Closed walks for free fermions on a graph of twelve sites and 14 bonds

Each site has one fermion mode, and the number of particles is free. Enclose the lowest eigenvalue E₀ of
  (a) H = (−2c₁†c₂ − c₂†c₃ − c₂†c₄ − 2c₃†c₅ − c₄†c₅ − 2c₄†c₆ − c₄†c₇ − c₆†c₈ − 2c₇†c₈ − c₇†c₉ − c₇†c₁₀ − 2c₉†c₁₁ − c₁₀†c₁₁ − 2c₁₀†c₁₂ + h.c.)
  (b) H = (−2c₁†c₂ − 2c₂†c₃ + c₂†c₄ − c₃†c₅ − 2c₄†c₅ − 2c₄†c₆ − 2c₄†c₇ + c₆†c₈ − 2c₇†c₈ − 2c₇†c₉ + c₇†c₁₀ − c₉†c₁₁ − 2c₁₀†c₁₁ − 2c₁₀†c₁₂ + h.c.)

Bounds, including intermediate ones, are rounded outwards (lower ones down, upper ones up). Percentages come from the rounded numbers as printed.

(a) Let T be the one-particle matrix. Filling its negative levels gives E₀ = (tr T − S)/2, with S = tr |T|. S is bounded through the traces of powers of T, which are sums over closed walks. Here tr T = 0. Applied to each site's unit vector, T, T² and T³ give
  site 1 (and 12, in another order): (0, −2, 0, 0, 0, 0, 0, 0, 0, 0, 0, 0), (4, 0, 2, 2, 0, 0, 0, 0, 0, 0, 0, 0), (0, −12, 0, 0, −6, −4, −2, 0, 0, 0, 0, 0)
  site 2 (and 10): (−2, 0, −1, −1, 0, 0, 0, 0, 0, 0, 0, 0), (0, 6, 0, 0, 3, 2, 1, 0, 0, 0, 0, 0), (−12, 0, −12, −14, 0, 0, 0, −4, −1, −1, 0, 0)
  site 3 (and 11): (0, −1, 0, 0, −2, 0, 0, 0, 0, 0, 0, 0), (2, 0, 5, 3, 0, 0, 0, 0, 0, 0, 0, 0), (0, −12, 0, 0, −13, −6, −3, 0, 0, 0, 0, 0)
  site 4 (and 7): (0, −1, 0, 0, −1, −2, −1, 0, 0, 0, 0, 0), (2, 0, 3, 7, 0, 0, 0, 4, 1, 1, 0, 0), (0, −14, 0, 0, −13, −18, −17, 0, 0, 0, −3, −2)
  site 5 (and 9): (0, 0, −2, −1, 0, 0, 0, 0, 0, 0, 0, 0), (0, 3, 0, 0, 5, 2, 1, 0, 0, 0, 0, 0), (−6, 0, −13, −13, 0, 0, 0, −4, −1, −1, 0, 0)
  site 6 (and 8): (0, 0, 0, −2, 0, 0, 0, −1, 0, 0, 0, 0), (0, 2, 0, 0, 2, 5, 4, 0, 0, 0, 0, 0), (−4, 0, −6, −18, 0, 0, 0, −13, −4, −4, 0, 0)
Their squared norms add up to tr T² = 2·4 + 2·6 + 2·5 + 2·7 + 2·5 + 2·5 = 64, tr T⁴ = 2·24 + 2·50 + 2·38 + 2·80 + 2·39 + 2·49 = 560 and tr T⁶ = 2·200 + 2·502 + 2·358 + 2·991 + 2·392 + 2·577 = 6040. By Hölder's inequality, √((tr T²)³/tr T⁴) ≤ S ≤ √(n tr T²) for n sites. That is √(64³/560) ≤ S ≤ √(12·64), or 21.6359 ≤ S ≤ 27.7129.

By the rows' sums of absolute values, every level has a size x between 0 and 5. Sum over the levels a polynomial that is nonnegative there, and whose only odd power is x:
  (x − 2)²(5 − x)(x + 9) = −x⁴ + 57x² − 196x + 180, so S ≤ (−560 + 57·64 + 180·12)/196 = 1312/49 ≤ 26.7756
  (x² − 5x + 5)²(x² + 10x + 30) = x⁶ − 35x⁴ + 575x² − 1250x + 750, so S ≤ (6040 − 35·560 + 575·64 + 750·12)/1250 = 25.792
  x(x − 3)²(5 − x)(11x² + 121x + 384) = −11x⁶ + 518x⁴ − 9531x² + 17280x, so S ≥ (11·6040 − 518·560 + 9531·64)/17280 ≥ 22.3578
Finally, E₀ = −S/2.

Hence −12.896 ≤ E₀ ≤ −11.1789, a gap of 15% of the upper bound's depth below the spectrum's mean (at 0). Numerically (uncertified) E₀ ≈ −12.6977, so the upper bound has 88% of the slack.

(b) Here tr T = 0. Applied to each site's unit vector, T, T² and T³ give
  site 1 (and 12): (0, −2, 0, 0, 0, 0, 0, 0, 0, 0, 0, 0), (4, 0, 4, −2, 0, 0, 0, 0, 0, 0, 0, 0), (0, −18, 0, 0, 0, 4, 4, 0, 0, 0, 0, 0)
  site 2 (and 10): (−2, 0, −2, 1, 0, 0, 0, 0, 0, 0, 0, 0), (0, 9, 0, 0, 0, −2, −2, 0, 0, 0, 0, 0), (−18, 0, −18, 17, 0, 0, 0, 2, 4, −2, 0, 0)
  site 3 (and 11): (0, −2, 0, 0, −1, 0, 0, 0, 0, 0, 0, 0), (4, 0, 5, 0, 0, 0, 0, 0, 0, 0, 0, 0), (0, −18, 0, 0, −5, 0, 0, 0, 0, 0, 0, 0)
  site 4 (and 7): (0, 1, 0, 0, −2, −2, −2, 0, 0, 0, 0, 0), (−2, 0, 0, 13, 0, 0, 0, 2, 4, −2, 0, 0), (0, 17, 0, 0, −26, −24, −40, 0, 0, 0, 0, 4)
  site 5 (and 9): (0, 0, −1, −2, 0, 0, 0, 0, 0, 0, 0, 0), (0, 0, 0, 0, 5, 4, 4, 0, 0, 0, 0, 0), (0, 0, −5, −26, 0, 0, 0, −4, −8, 4, 0, 0)
  site 6 (and 8): (0, 0, 0, −2, 0, 0, 0, 1, 0, 0, 0, 0), (0, −2, 0, 0, 4, 5, 2, 0, 0, 0, 0, 0), (4, 0, 0, −24, 0, 0, 0, 1, −4, 2, 0, 0)
So tr T² = 2·4 + 2·9 + 2·5 + 2·13 + 2·5 + 2·5 = 82, tr T⁴ = 2·36 + 2·89 + 2·41 + 2·197 + 2·57 + 2·49 = 938 and tr T⁶ = 2·356 + 2·961 + 2·349 + 2·3157 + 2·797 + 2·613 = 12466. By Hölder's inequality, √(82³/938) ≤ S ≤ √(12·82), or 24.2448 ≤ S ≤ 31.3688.

Now x ≤ 7:
  (2x − 5)²(7 − x)(x + 12) = −4x⁴ + 411x² − 1805x + 2100, so S ≤ (−4·938 + 411·82 + 2100·12)/1805 ≤ 30.5541
  (x² − 5x + 5)²(x² + 10x + 30) = x⁶ − 35x⁴ + 575x² − 1250x + 750, so S ≤ (12466 − 35·938 + 575·82 + 750·12)/1250 = 28.6288
Finally, E₀ = −S/2.

Hence −14.3144 ≤ E₀ ≤ −12.1224, a gap of 18% of the upper bound's depth below the spectrum's mean (at 0). Numerically E₀ ≈ −13.6041, so the upper bound has 68% of the slack.